A lower bound worked in full for HCSi with Si–C–H at 90°, (3e, 3o)

The model geometry is linear, with these bond lengths in Å: Si–C 1.69; C–H 1.09. From there the angle Si–C–H is set to 90°. H is the Coulomb Hamiltonian of 3 electrons in the 3 natural orbitals of a ²A′ CASSCF/cc-pVDZ solution, with 9 inner orbitals (8 a′, 1 a″) kept full.

Orbitals (Cs labels; main atomic weights):
1 (a″): π(Si–C); C 2p 55%, Si 3p 44%
2 (a′): on C; C 2p 74%, C 2s 17%
3 (a″): π*(Si–C); Si 3p 55%, C 2p 45%

With E_pq = Σ_σ a†_pσ a_qσ, and leaving out the constant energy of the nuclei and inner orbitals, H = Σ h_pq E_pq + ½ Σ (pq|rs)(E_pq E_rs − δ_qr E_ps). The integrals below, rounded to whole millihartrees (mEh), define this finite model, whose lower bounds say nothing about the continuum. Those not related to them by permutation symmetry are zero.
h₁₁ = −1083, h₂₂ = −1212, h₃₃ = −851, h₁₃ = 187
(11|11) = 386, (22|22) = 562, (33|33) = 378, (11|22) = 381, (11|33) = 371, (22|33) = 382
(12|12) = 20, (13|13) = 111, (23|23) = 26
(11|13) = −63, (12|23) = −19, (13|22) = −132, (13|33) = −56

Enclose its lowest doublet energy E by a trial state and a certificate short enough to check.

Energy bounds are rounded outwards (lower ones down, upper ones up), and floors on eigenvalues and the certificate's constant are rounded down. Gaps come from the printed energies.

The determinant Φ with occupations |210⟩ has E₀ = 2h₁₁ + h₂₂ + (11|11) + 2(11|22) − (12|12) = −2250. These orthogonal functions have its spin:
E₃₁²Φ/2, with coupling to Φ (13|13) = 111, lies −2h₁₁ + 2h₃₃ − (11|11) + (33|33) − 2(11|22) + 2(22|33) + (12|12) − (23|23) = 452 above it
E₃₂E₂₁Φ, with squared norm 2 and coupling to Φ h₁₃ + (11|13) + (12|23) + (13|22) = −27
On Φ and these, H − E₀ has the lower triangle [0; 111, 452; −27, 37, 397]. The coefficients 1, −0.24, 0.08 give E ≤ −2250 − 30.4448/1.0704 ≤ −2278.44. Full CI, which is numerically exact, gives E ≤ −2280.133, so the correlation energy E₀ − E is 30.133 mEh.

On 3 electrons, H is a sum over pairs of K = (h + h′)/2 + v, where h and h′ act on the pair's two electrons and v is their repulsion. A doublet has on average 1.5 singlet and 1.5 triplet pairs. Each costs at least K's lowest eigenvalue for its spin (the D condition). The normalized pair 11 has 2×(−1083)/2 + 386 = −697.0, and 12 has (−1083 − 1212)/2 + 381 ± 20. Here are K's blocks, as rounded lower triangles, each with a floor on its eigenvalues that was proved by exact elimination.
Singlet 11, 13, 22, 33: [−697.0; 43.1, −485.0; 20.0, −26.9, −650.0; 111.0, 53.0, 26.0, −473.0] ≥ −745.7
Singlet 12, 23: [−746.5; −57.5, −623.5] ≥ −769.2
Triplet 12, 23: [−786.5; 19.5, −675.5] ≥ −789.9
Triplet 13: −707.0
So E ≥ −1.5×769.2 − 1.5×789.9 ≥ −2338.7, a gap of 194% of the correlation energy.

Holes give the Q condition. The full shell has the Fock elements F₁₁ = −1083 + 386 + 2×381 − 20 + 2×371 − 111 = 676, F₂₂ = −1212 + 562 + 2×381 − 20 + 2×382 − 26 = 830, F₃₃ = −851 + 378 + 2×371 − 111 + 2×382 − 26 = 896 and F₁₃ = −177, and the energy tr(h + F) = −744. Its 3 holes have −F for h and the same repulsion, and form 1.5 singlet and 1.5 triplet pairs.
Singlet 11, 13, 22, 33: [−290.0; 36.1, −304.0; 20.0, −26.9, −268.0; 111.0, 46.0, 26.0, −518.0] ≥ −567.8
Singlet 12, 23: [−352.0; −62.5, −455.0] ≥ −484.5
Triplet 12, 23: [−392.0; 24.5, −507.0] ≥ −512.1
Triplet 13: −526.0
So E ≥ −744 − 1.5×567.8 − 1.5×526.0 = −2384.7, a gap of 347%.

Subtracting squares first does better. Let γ_pq = ⟨E_pq⟩ and Γ_pq,rs = Σ_στ ⟨a†_pσ a†_qτ a_sτ a_rσ⟩ = Γ_qp,sr = Γ_rs,pq in a real state, so that ⟨H⟩ = Σ h_pq γ_pq + ½ Σ (pr|qs) Γ_pq,rs. ‖B‖² is ⟨B†B⟩ summed over any spin components, P†_pq = a†_p↑a†_q↓ + a†_q↑a†_p↓ (one term if p = q), and σ_pq = a†_p σ a_q with Pauli's matrices.
s₁ = ‖P†₂₂ + 0.36P†₁₁ + 0.09P†₃₃‖² = 1.1377 − 0.1296γ₁₁ − γ₂₂ − 0.0081γ₃₃ + 0.0648Γ₁₁,₁₁ + 0.5Γ₂₂,₂₂ + 0.00405Γ₃₃,₃₃ + 0.36Γ₁₁,₂₂ + 0.0324Γ₁₁,₃₃ + 0.09Γ₂₂,₃₃
s₂ = ‖σ₁₃ − 0.3σ₁₁ − 0.23σ₃₁ + 0.15σ₂₂‖² = 0.4287γ₁₁ + 0.0675γ₂₂ + 3γ₃₃ − 1.8γ₁₃ − 0.27Γ₁₁,₁₁ + 0.09Γ₁₂,₁₂ + 0.18Γ₁₂,₂₁ − 2.1058Γ₁₃,₁₃ − 1.0529Γ₁₃,₃₁ − 0.0675Γ₂₂,₂₂ + 1.386Γ₁₁,₁₃ + 1.38Γ₁₁,₃₃ − 0.462Γ₁₂,₂₃ − 0.231Γ₁₂,₃₂
s₃ = ‖P†₁₁ − 0.38P†₂₂ + 0.25P†₃₃‖² = 1.2069 − γ₁₁ − 0.1444γ₂₂ − 0.0625γ₃₃ + 0.5Γ₁₁,₁₁ + 0.0722Γ₂₂,₂₂ + 0.03125Γ₃₃,₃₃ − 0.38Γ₁₁,₂₂ + 0.25Γ₁₁,₃₃ − 0.095Γ₂₂,₃₃

In ⟨H⟩ − 94.5s₁ − 57.6s₂ − 55.1s₃, these coefficients change:
constant: −1.1377×94.5 − 1.2069×55.1 ≥ −174.02
γ₁₁: −1083 + 0.1296×94.5 − 0.4287×57.6 + 55.1 ≈ −1040.35
γ₂₂: −1212 + 94.5 − 0.0675×57.6 + 0.1444×55.1 ≈ −1113.43
γ₃₃: −851 + 0.0081×94.5 − 3×57.6 + 0.0625×55.1 ≈ −1019.59
γ₁₃: 374 + 1.8×57.6 = 477.68
Γ₁₁,₁₁: 193 − 0.0648×94.5 + 0.27×57.6 − 0.5×55.1 ≈ 174.88
Γ₁₂,₁₂: 381 − 0.09×57.6 ≈ 375.82
Γ₁₂,₂₁: 20 − 0.18×57.6 ≈ 9.63
Γ₁₃,₁₃: 371 + 2.1058×57.6 ≈ 492.29
Γ₁₃,₃₁: 111 + 1.0529×57.6 ≈ 171.65
Γ₂₂,₂₂: 281 − 0.5×94.5 + 0.0675×57.6 − 0.0722×55.1 ≈ 233.66
Γ₃₃,₃₃: 189 − 0.00405×94.5 − 0.03125×55.1 ≈ 186.9
Γ₁₁,₁₃: −126 − 1.386×57.6 ≈ −205.83
Γ₁₁,₂₂: 20 − 0.36×94.5 + 0.38×55.1 ≈ 6.92
Γ₁₁,₃₃: 111 − 0.0324×94.5 − 1.38×57.6 − 0.25×55.1 ≈ 14.68
Γ₁₂,₂₃: −38 + 0.462×57.6 ≈ −11.39
Γ₁₂,₃₂: −264 + 0.231×57.6 ≈ −250.69
Γ₂₂,₃₃: 26 − 0.09×94.5 + 0.095×55.1 ≈ 22.73
Sharing each, unrounded, among its equal moments gives new integrals, and a new K.
Singlet 11, 13, 22, 33: [−690.59; 23.34, −366.03; 6.92, −26.87, −646.11; 14.68, 89.69, 22.73, −645.80] ≥ −695.17
Singlet 12, 23: [−691.44; −11.62, −658.51] ≥ −695.13
Triplet 12, 23: [−710.70; 0.23, −710.51] ≥ −710.87
Triplet 13: at least −709.33
So E ≥ −174.02 − 1.5×695.17 − 1.5×710.87 = −2283.08, a gap of 9.8%, and with the short trial state −2283.08 ≤ E ≤ −2278.44.

What each square buys, with the weights optimized afresh each time:
square | E ≥ with those up to it | E ≥ with all but it
s₁ | −2313.4 | −2317.3
s₂ | −2299.4 | −2312.9
s₃ | −2283.1 | −2299.4

A semidefinite program over all squares of aa, a†a† and a†a (DQG) certifies −2281.876 (a gap of 5.8%, in 0.02 s). Adding T1 and T2′, the sums of two squares of cubic operators whose three-electron terms cancel, gives −2280.134 (exact but for rounding).